⁵⁵Ca in the f7/2–p3/2–p1/2–f5/2 shell model with pairing and quadrupole forces

⁵⁵Ca is modelled as 15 neutrons outside an inert ⁴⁰Ca core, in the finite basis of the orbits 0f7/2, 1p3/2, 1p1/2 and 0f5/2 at ε = 0, 2.1, 4 and 6.5 MeV. They interact only through pairing of time-reversed states, with G = 0.4 MeV (so that a J = 0 pair in one orbit gains (j + ½)G), and the force −0.12 MeV·(r₁r₂/b²)² P₂(cos θ₁₂) between distinct nucleons, for oscillator orbitals of length b. Bound the ground-state energy E, the lowest of 1,651 levels.

Bounds are rounded outwards (lower ones down, upper ones up). Gaps come from the printed numbers.

Some diagonal elements of the interaction V, in MeV:
p3/2–p3/2, J = 0, 2: −1.29, 0.29
p3/2–p1/2, J = 1, 2: 0.49, 0.10
p3/2–f5/2, J = 1…4: −0.36, −0.01, 0.37, −0.10
p1/2–p1/2, J = 0: −0.40
p1/2–f5/2, J = 2, 3: −0.07, 0.34
f5/2–f5/2, J = 0, 2, 4: −1.76, −0.06, 0.28
Between J = 0 pairs in f7/2, p3/2, p1/2, f5/2, V ≈ [−2.18, −1.74, −0.80, −1.47; −1.74, −1.29, −1.25, −1.10; −0.80, −1.25, −0.40, −1.27; −1.47, −1.10, −1.27, −1.76].

Average over all determinants of (f7/2)⁸ (p3/2)⁴ (p1/2)² (f5/2)¹. Pair counts times means of the unrounded V are 28·0.0255 for f7/2–f7/2, 32·0.1080 for f7/2–p3/2, 8·0.0116 for f7/2–f5/2, 6·0.0287 for p3/2–p3/2, 8·0.2430 for p3/2–p1/2, 4·0.0240 for p3/2–f5/2, 1·(−0.4000) for p1/2–p1/2 and 2·0.1680 for p1/2–f5/2, with a mean of 0 for the other 16 pairs. With Σε = 22.9, this centroid gives E ≤ 29.32.

H is the sum over 105 pairs of V + (ε₁ + ε₂)/14, whose lowest eigenvalues are at least −5.017 (J = 0), −0.969 (J = 2), −0.556 (J = 4) and −0.445 (J = 2). So E ≥ 105·(−5.017) ≥ −526.79. By Sasaki's bound one pair state holds at most (15 − 1)/2 = 7 pairs, so filling the multiplets gives E ≥ 7·(−5.017) + 35·(−0.969) + 63·(−0.556) ≥ −104.07.

Minimizing ⟨H⟩ over two-body density matrices that obey necessary conditions gives a lower bound. Coupled to good angular momentum, the matrix has 94 entries. D, Q and G require ⟨O†O⟩ ≥ 0 for O = aa, a†a† and a†a, and T1 and T2 require ⟨O†O + OO†⟩ ≥ 0 for a†a†a† and a†a†a, in blocks labelled by the rank of O. Where a row's optimum clearly violates a block not yet imposed, one is named.
conditions | blocks, largest size | E ≥ | gap | violated eigenvalue | time
D | 7, 8 | −526.74 | 10313% | G(1): −13 | 30 ms
DQ | 14, 8 | −11.43 | 735% | G(1): −1.2 | 50 ms
DG | 15, 13 | 24.99 | 58% | Q(2): −0.19 | 80 ms
DQG | 22, 13 | 25.80 | 43% | T2(1/2): −0.068 | 90 ms
+T1 | 31, 28 | 25.84 | 42% | T2(1/2): −0.041 | 0.2 s
+T2 | 41, 89 | 26.14 | 37% | – | 3 s
From above, Hartree–Fock (0.2 s) gives 29.27 and diagonalization (1,651 states, 0.2 s) gives 28.11. So 26.14 ≤ E ≤ 28.11 MeV, with the lower bound from the +T2 row, whose own certificate isn't printed. Gaps to that upper bound are shares of 5.38 MeV, the depth of V's lowest eigenvalue.

In the trial state, the DQG certificate's squares make up its gap of 2.31 MeV (G 90%, Q 10%). Of its 8 G blocks, these matter most. Listed, from unrounded values, are the lowest eigenvalue at the DQ optimum, the MeV lost if the block is dropped, its squares' value in the trial state, and the main transitions in its leading square.
block | eigenvalue | loss | value | transitions
(1) | −1.21 | 1.1 | 0.79 | 71% f7/2→f7/2, 21% f5/2→f5/2
(3) | −1.21 | 0.81 | 0.70 | 34% f7/2→f7/2, 17% p3/2→p3/2, 12% p3/2→f7/2
(2) | −1.19 | 0.19 | 0.35 | 29% f5/2→f7/2, 20% f5/2→p3/2, 17% p3/2→f7/2
(4) | −0.92 | 0.072 | 0.14 | 41% p1/2→f7/2, 31% f5/2→p3/2, 17% f5/2→f7/2
(5) | −1.21 | 0.0083 | 0.09 | 49% p3/2→f7/2, 23% f7/2→f7/2, 15% f5/2→f7/2

The orbits' occupations (uncertified), and the number of pairs in the fullest J = 0 state, with I the total spin:
optimum | f7/2 | p3/2 | p1/2 | f5/2 | pairs | ⟨I²⟩
DQ | 7.16 | 3.04 | 1.21 | 3.59 | 10.37 | −115.6
DQG | 7.81 | 3.51 | 1.53 | 2.15 | 1.79 | 0.02
+T1 | 7.79 | 3.54 | 1.49 | 2.18 | 1.82 | 0.01
+T2 | 7.85 | 3.65 | 1.55 | 1.95 | 1.70 | 0.1
Hartree–Fock | 8.00 | 3.99 | 1.99 | 1.02 | 1.00 | 8.9
diagonalization | 7.91 | 3.78 | 1.65 | 1.66 | 1.28 | 8.8
The +T2 optimum is still no state, as an odd number of nucleons has ⟨I²⟩ ≥ 3/4.

With ⟨H⟩ ≤ 28.11 added, the last rung proves that the lowest state has, on average, 7.05 to 8.00 nucleons in f7/2, 2.43 to 4.00 in p3/2, 0.33 to 2.00 in p1/2 and 1.12 to 3.54 in f5/2.